Bounds on the magnetization of the t–J model on a branched chain with four sites per cell at n = 5/8

Spin-½ electrons move on an infinite one-dimensional lattice with sites A, B, C and D in each cell, and the operators c are projected so that no site is doubly occupied. Each cell's bonds, with the far end's cell offset in brackets, are of three types:
  α: A–C
  β: B–D
  γ: C–D, B–C(1)
Coordination numbers are 1 for A, 2 for B and D, and 3 for C.

  H = Σ_bonds [−t T_ij + J(S_i·S_j − (1/4) n_i n_j)],

with T_ij = Σ_σ (c†_iσ c_jσ + h.c.), n_i = n_i↑ + n_i↓ and S_i the spin at i. Here t = 1 and J = 1. There are n = 5/8 electrons per site, or 5/2 per cell. Let m be twice the total Sᶻ per site, and e(m) the lowest energy per site at that m. How large can m be in a ground state, with and without a field term −b m?

Bounds are rounded outwards (lower ones down, upper ones up). Percentages come from the printed numbers, and the percentage of saturation is rounded up.

Lower bounds come from Anderson's argument. In a symmetry-averaged state equivalent terms have equal means, so one cell of H − μ Σ n_i − 2bSᶻ has the same mean as any cluster operator h with the same total coefficient for each type of term. That mean is at least the lowest level of h over all particle numbers. The equivalent sites are B ~ D. The coefficients are optimized on the sites B0 D0 A1 C1 D1, and then on B0 D0 A1 B1 C1 D1 A2 C2 D2, there with T_ij and S_i·S_j allowed on further pairs, in 8 s a point. Sites are named by position, so B1 is site B of cell 1. Upper bounds are from matrix-product states of bond dimension up to 56. The gap between the two is given relative to the energy 0.6842 that the lowest trial state gains over uncorrelated sites, filled at random. These have energy −0.0977.

At m = 1/8, with sites numbered from 1 as listed, the coefficients on five sites, at μ = −0.01 and b = 0.06, round to
  h = −T_34 − T_12 − 1.31 T_14 − 0.69 T_45 + S_3·S_4 + S_1·S_2 + 1.47 S_1·S_4 + 0.53 S_4·S_5 − 0.25 n_3 n_4 − 0.25 n_1 n_2 − 0.17 n_1 n_4 − 0.33 n_4 n_5 + 0.01 n_3 + 0.04 n_1 − 0.04 n_2 + 0.02 n_5 + 0.01 n_4 − 0.12 Sᶻ_3 − 0.31 Sᶻ_1 + 0.12 Sᶻ_2 − 0.05 Sᶻ_5 − 0.12 Sᶻ_4.
With 0, 1, 2, … electrons the lowest levels are about 0.00, −2.01, −3.06, −3.288, −3.289, −2.90. The proved minimum gives e ≥ [−3.2887 − 0.01 × 2.5 + 0.06 × 0.5]/4 ≥ −0.8210. A separate certificate, not shown, has less rounded coefficients, and its own minimum over all particle numbers gives −0.8209.

At m = 1/2, the coefficients on five sites, at μ = −0.17 and b = 0.52, round to
  h = −T_34 − T_12 − 1.37 T_14 − 0.63 T_45 + S_3·S_4 + S_1·S_2 + 1.13 S_1·S_4 + 0.87 S_4·S_5 − 0.25 n_3 n_4 − 0.25 n_1 n_2 − 0.27 n_1 n_4 − 0.23 n_4 n_5 + 0.17 n_3 + 0.05 n_1 − 0.04 n_2 + 0.33 n_5 + 0.17 n_4 − 1.04 Sᶻ_3 − 1.11 Sᶻ_1 − 0.47 Sᶻ_2 − 0.5 Sᶻ_5 − 1.04 Sᶻ_4.
The levels are about 0.00, −2.37, −3.28, −3.342, −3.344, −2.63. The proved minimum gives e ≥ [−3.3440 − 0.17 × 2.5 + 0.52 × 2]/4 ≥ −0.6823. A separate certificate with less rounded coefficients gives −0.6818.

The table's other lower bounds, including all those on 9 sites, come from separate certificates that are not shown. Unless stated otherwise, what follows uses the better lower bound in each row. Full polarization is m = 5/8. Each certificate holds at every m, as a line of slope b below e(m).
m | lower bound, 5 sites | lower bound, 9 sites | upper bound | gap | the better bound's line
0 | −0.8236 | −0.7912 | −0.7819 | 1.4% | −0.7912
1/8 | −0.8209 | −0.7878 | −0.7791 | 1.3% | −0.8018 + 0.112m
1/4 | −0.7944 | −0.7571 | −0.7482 | 1.3% | −0.8266 + 0.278m
3/8 | −0.7430 | −0.7195 | −0.7123 | 1.1% | −0.8665 + 0.392m
1/2 | −0.6818 | −0.6502 | −0.6431 | 1.0% | −0.9377 + 0.575m
5/8 | −0.6107 | −0.5771 | −0.5693 | 1.1% | –
At full polarization any large enough b will do, so no line is listed.

Without a field, no line may lie above a trial energy at the ground state's m. Here the state with m = 0 reaches −0.7819, so m ≤ (−0.7819 + 0.8266)/0.278 ≤ 0.17. That is 28% of saturation at most. By convexity and spin reversal e(0) is the minimum, so full polarization costs at least −0.5771 + 0.7819 = 0.2048 and at most −0.5693 + 0.7912 = 0.2219 per site. To beat the state with m = 3/8, saturation needs b ≥ (−0.5771 + 0.7123)/0.25 ≥ 0.540.

In a field, m minimizes e − bm. A line a + sm and a trial value Φ of e − bm then require a + (s − b)m ≤ Φ.
  At b = 0.12 the state with m = 1/8 reaches −0.7941, so m ≥ (−0.7941 + 0.7912)/(0 − 0.12) ≥ 0.02 and m ≤ (−0.7941 + 0.8266)/(0.278 − 0.12) ≤ 0.21.
  At b = 0.24 the state with m = 1/8 reaches −0.8091, so m ≥ (−0.8091 + 0.7912)/(0 − 0.24) ≥ 0.07 and m ≤ (−0.8091 + 0.8665)/(0.392 − 0.24) ≤ 0.38.
  At b = 0.34 the state with m = 3/8 reaches −0.8398, so m ≥ (−0.8398 + 0.8266)/(0.278 − 0.34) ≥ 0.21 and m ≤ (−0.8398 + 0.9377)/(0.575 − 0.34) ≤ 0.42.
  At b = 0.46 the state with m = 3/8 reaches −0.8848, so m ≥ (−0.8848 + 0.8266)/(0.278 − 0.46) ≥ 0.31 and m ≤ (−0.8848 + 0.9377)/(0.575 − 0.46) ≤ 0.46.

Convexity also brackets the field that holds a given m between chords (lower limits under 0.01 are left out):
  m = 1/8: b ≤ (−0.7123 + 0.7878)/0.25 ≤ 0.31
  m = 1/4: b ≥ (−0.7571 + 0.7791)/0.125 ≥ 0.17 and b ≤ (−0.7123 + 0.7571)/0.125 ≤ 0.36
  m = 3/8: b ≥ (−0.7195 + 0.7791)/0.25 ≥ 0.23 and b ≤ (−0.5693 + 0.7195)/0.25 ≤ 0.61
  m = 1/2: b ≥ (−0.6502 + 0.7123)/0.125 ≥ 0.49 and b ≤ (−0.5693 + 0.6502)/0.125 ≤ 0.65